Anticommuting sets for the transverse-field Ising model on an infinite decorated chain of three sites per cell

Each site has a spin ½ with Pauli matrices X, Y, Z, and a string is a product of these. H is the sum of h over all shifts of the site numbers by multiples of 3. Enclose the ground-state energy per cell, e₀, for
  (a) h = Z₁Z₂ + 3Z₁Z₃ + 3Z₂Z₅ − Z₂Z₆ − 2X₁ − 2X₂ − 2X₃
  (b) h = 2Z₁Z₂ + Z₁Z₃ + 3Z₂Z₅ + 3Z₂Z₆ − 4X₁ − 2X₂ − 4X₃
  (c) h = −4Z₁Z₂ − 2Z₁Z₃ − 3Z₂Z₅ − 4Z₂Z₆ − 4X₁ − X₂ − X₃

Bounds are rounded outwards (lower ones down, upper ones up). Percentages come from the rounded numbers as printed.

(a) Giving each term its own lowest eigenvalue, e₀ ≥ −14. After averaging the state over shifts, a string and its shifts have the same mean. These terms anticommute:
  Z₁Z₂ with X₁, X₂
  Z₁Z₃ with X₁, X₃
  Z₂Z₅ with X₂, X₅
  Z₂Z₆ with X₂, X₆
A sum Σ aP of mutually anticommuting strings squares to Σ a², so it is at least −√(Σ a²). Splitting the terms into such groups,
  −2X₁ + Z₁Z₂ ≥ −√(4 + 1) = −√5
  −2X₂ + 3Z₂Z₅ ≥ −√(4 + 9) = −√13
  −2X₃ + 3Z₁Z₃ ≥ −√(4 + 9) = −√13
  −Z₂Z₆ ≥ −1
and e₀ ≥ −1 − √5 − 2√13 ≥ −10.4472.

Putting a = ⟨P⟩ gives Σ⟨P⟩² ≤ 1 on any such set. These inequalities can be added with weights, even where the sets overlap. The weighted sets
  2 × {Z₁Z₂, X₁}
  3 × {Z₁Z₃, X₁}
  3 × {Z₁Z₃, X₃}
  6 × {Z₂Z₅, X₂}
  2 × {Z₂Z₆, X₆}
add up to 2⟨Z₁Z₂⟩² + 6⟨Z₁Z₃⟩² + 6⟨Z₂Z₅⟩² + 2⟨Z₂Z₆⟩² + 5⟨X₁⟩² + 6⟨X₂⟩² + 5⟨X₃⟩² ≤ 16. By Cauchy–Schwarz, with each squared coupling divided by its coefficient in that sum,
  ⟨h⟩² ≤ 16·(1/2 + 9/6 + 9/6 + 1/2 + 4/5 + 4/6 + 4/5) = 1504/15,
so e₀ ≥ −10.0134.

For an upper bound, take these blocks side by side (unnormalized, with Z = 1 on ↑), repeated every six sites:
  2|↑↑⟩ + 3|↑↓⟩ + 3|↓↑⟩ + |↓↓⟩ on sites 1 and 3, with ⟨X₁⟩ = ⟨X₃⟩ = 18/23, ⟨Z₁⟩ = ⟨Z₃⟩ = 3/23, ⟨Z₁Z₃⟩ = −13/23
  |↑↑⟩ + 3|↑↓⟩ + 3|↓↑⟩ + 2|↓↓⟩ on sites 4 and 6, with ⟨X₄⟩ = ⟨X₆⟩ = 18/23, ⟨Z₄⟩ = ⟨Z₆⟩ = −3/23, ⟨Z₄Z₆⟩ = −13/23
  |↑↑⟩ + 6|↑↓⟩ + |↓↓⟩ on sites 5 and 8, with ⟨X₅⟩ = ⟨X₈⟩ = 6/19, ⟨Z₅⟩ = 18/19, ⟨Z₈⟩ = −18/19, ⟨Z₅Z₈⟩ = −17/19
A term's mean is the product of its parts' means in the blocks. The terms of h and of its shift by 3 give e₀ ≤ [(3/23)·(−18/19) + 3·(−13/23) + 3·(−18/19)·(18/19) − (−18/19)·(−3/23) − 2·(18/23) − 2·(6/19) − 2·(18/23) + (−3/23)·(18/19) + 3·(−13/23) + 3·(−17/19) − (18/19)·(3/23) − 2·(18/23) − 2·(6/19) − 2·(18/23)]/2 ≤ −8.3931.

Hence −10.0134 ≤ e₀ ≤ −8.3931, a gap of 19% of the trial energy's depth below the spectrum's mean (at 0). A ring of 12 sites gives −8.487 (uncertified).

(b) Term by term, e₀ ≥ −19. Grouping the terms,
  −4X₁ + 2Z₁Z₂ ≥ −√(16 + 4) = −2√5
  −2X₂ + 3Z₂Z₅ ≥ −√(4 + 9) = −√13
  −4X₆ + 3Z₂Z₆ ≥ −√(16 + 9) = −5
  Z₁Z₃ ≥ −1
and e₀ ≥ −6 − 2√5 − √13 ≥ −14.0777.

The weighted sets
  2 × {Z₁Z₂, X₁}
  1 × {Z₁Z₃, X₁}
  2 × {Z₂Z₅, X₂}
  3 × {Z₂Z₆, X₆}
add up to 2⟨Z₁Z₂⟩² + ⟨Z₁Z₃⟩² + 2⟨Z₂Z₅⟩² + 3⟨Z₂Z₆⟩² + 3⟨X₁⟩² + 2⟨X₂⟩² + 3⟨X₃⟩² ≤ 8. By Cauchy–Schwarz,
  ⟨h⟩² ≤ 8·(4/2 + 1 + 9/2 + 9/3 + 16/3 + 4/2 + 16/3) = 556/3,
so e₀ ≥ −13.6138.

For an upper bound, take these blocks side by side, repeated every six sites:
  2|↑↑⟩ + 4|↑↓⟩ + |↓↑⟩ + 2|↓↓⟩ on sites 1 and 3, with ⟨X₁⟩ = ⟨X₃⟩ = 4/5, ⟨Z₁⟩ = 3/5, ⟨Z₃⟩ = −3/5, ⟨Z₁Z₃⟩ = −9/25
  2|↑↑⟩ + |↑↓⟩ + 4|↓↑⟩ + 2|↓↓⟩ on sites 4 and 6, with ⟨X₄⟩ = ⟨X₆⟩ = 4/5, ⟨Z₄⟩ = −3/5, ⟨Z₆⟩ = 3/5, ⟨Z₄Z₆⟩ = −9/25
  |↑↑⟩ + 7|↑↓⟩ + |↓↓⟩ on sites 5 and 8, with ⟨X₅⟩ = ⟨X₈⟩ = 14/51, ⟨Z₅⟩ = 49/51, ⟨Z₈⟩ = −49/51, ⟨Z₅Z₈⟩ = −47/51
The terms of h and of its shift by 3 give e₀ ≤ [2·(3/5)·(−49/51) − 9/25 + 3·(−49/51)·(49/51) + 3·(−49/51)·(3/5) − 4·(4/5) − 2·(14/51) − 4·(4/5) + 2·(−3/5)·(49/51) − 9/25 + 3·(−47/51) + 3·(49/51)·(−3/5) − 4·(4/5) − 2·(14/51) − 4·(4/5)]/2 ≤ −12.9583.

Hence −13.6138 ≤ e₀ ≤ −12.9583, a gap of 5.1% of the trial energy's depth below the spectrum's mean (at 0). A ring of 12 sites gives −13.060.

(c) Term by term, e₀ ≥ −19. Grouping the terms,
  −4X₁ − 4Z₁Z₂ ≥ −√(16 + 16) = −4√2
  −X₂ − 3Z₂Z₅ ≥ −√(1 + 9) = −√10
  −X₆ − 4Z₂Z₆ ≥ −√(1 + 16) = −√17
  −2Z₁Z₃ ≥ −2
and e₀ ≥ −2 − 4√2 − √10 − √17 ≥ −14.9423.

The weighted sets
  6 × {Z₁Z₂, X₁}
  3 × {Z₁Z₃, X₁}
  4 × {Z₂Z₅, X₂}
  1 × {Z₂Z₆, X₂}
  4 × {Z₂Z₆, X₆}
add up to 6⟨Z₁Z₂⟩² + 3⟨Z₁Z₃⟩² + 4⟨Z₂Z₅⟩² + 5⟨Z₂Z₆⟩² + 9⟨X₁⟩² + 5⟨X₂⟩² + 4⟨X₃⟩² ≤ 18. By Cauchy–Schwarz,
  ⟨h⟩² ≤ 18·(16/6 + 4/3 + 9/4 + 16/5 + 16/9 + 1/5 + 1/4) = 1051/5,
so e₀ ≥ −14.4983.

For an upper bound, take these blocks side by side, repeated every three sites:
  3|↑↑⟩ + |↓↑⟩ on sites 1 and 2, with ⟨X₁⟩ = 3/5, ⟨Z₁⟩ = ⟨Z₁Z₂⟩ = 4/5, ⟨X₂⟩ = 0, ⟨Z₂⟩ = 1
  7|↑⟩ + |↓⟩ on site 3, with ⟨X₃⟩ = 7/25, ⟨Z₃⟩ = 24/25
This gives ⟨h⟩ = −4·(4/5) − 2·(4/5)·(24/25) − 3 − 4·(24/25) − 4·(3/5) − 7/25 = −14.256.

Hence −14.4983 ≤ e₀ ≤ −14.256, a gap of 1.7% of the trial energy's depth below the spectrum's mean (at 0). A ring of 12 sites gives −14.340.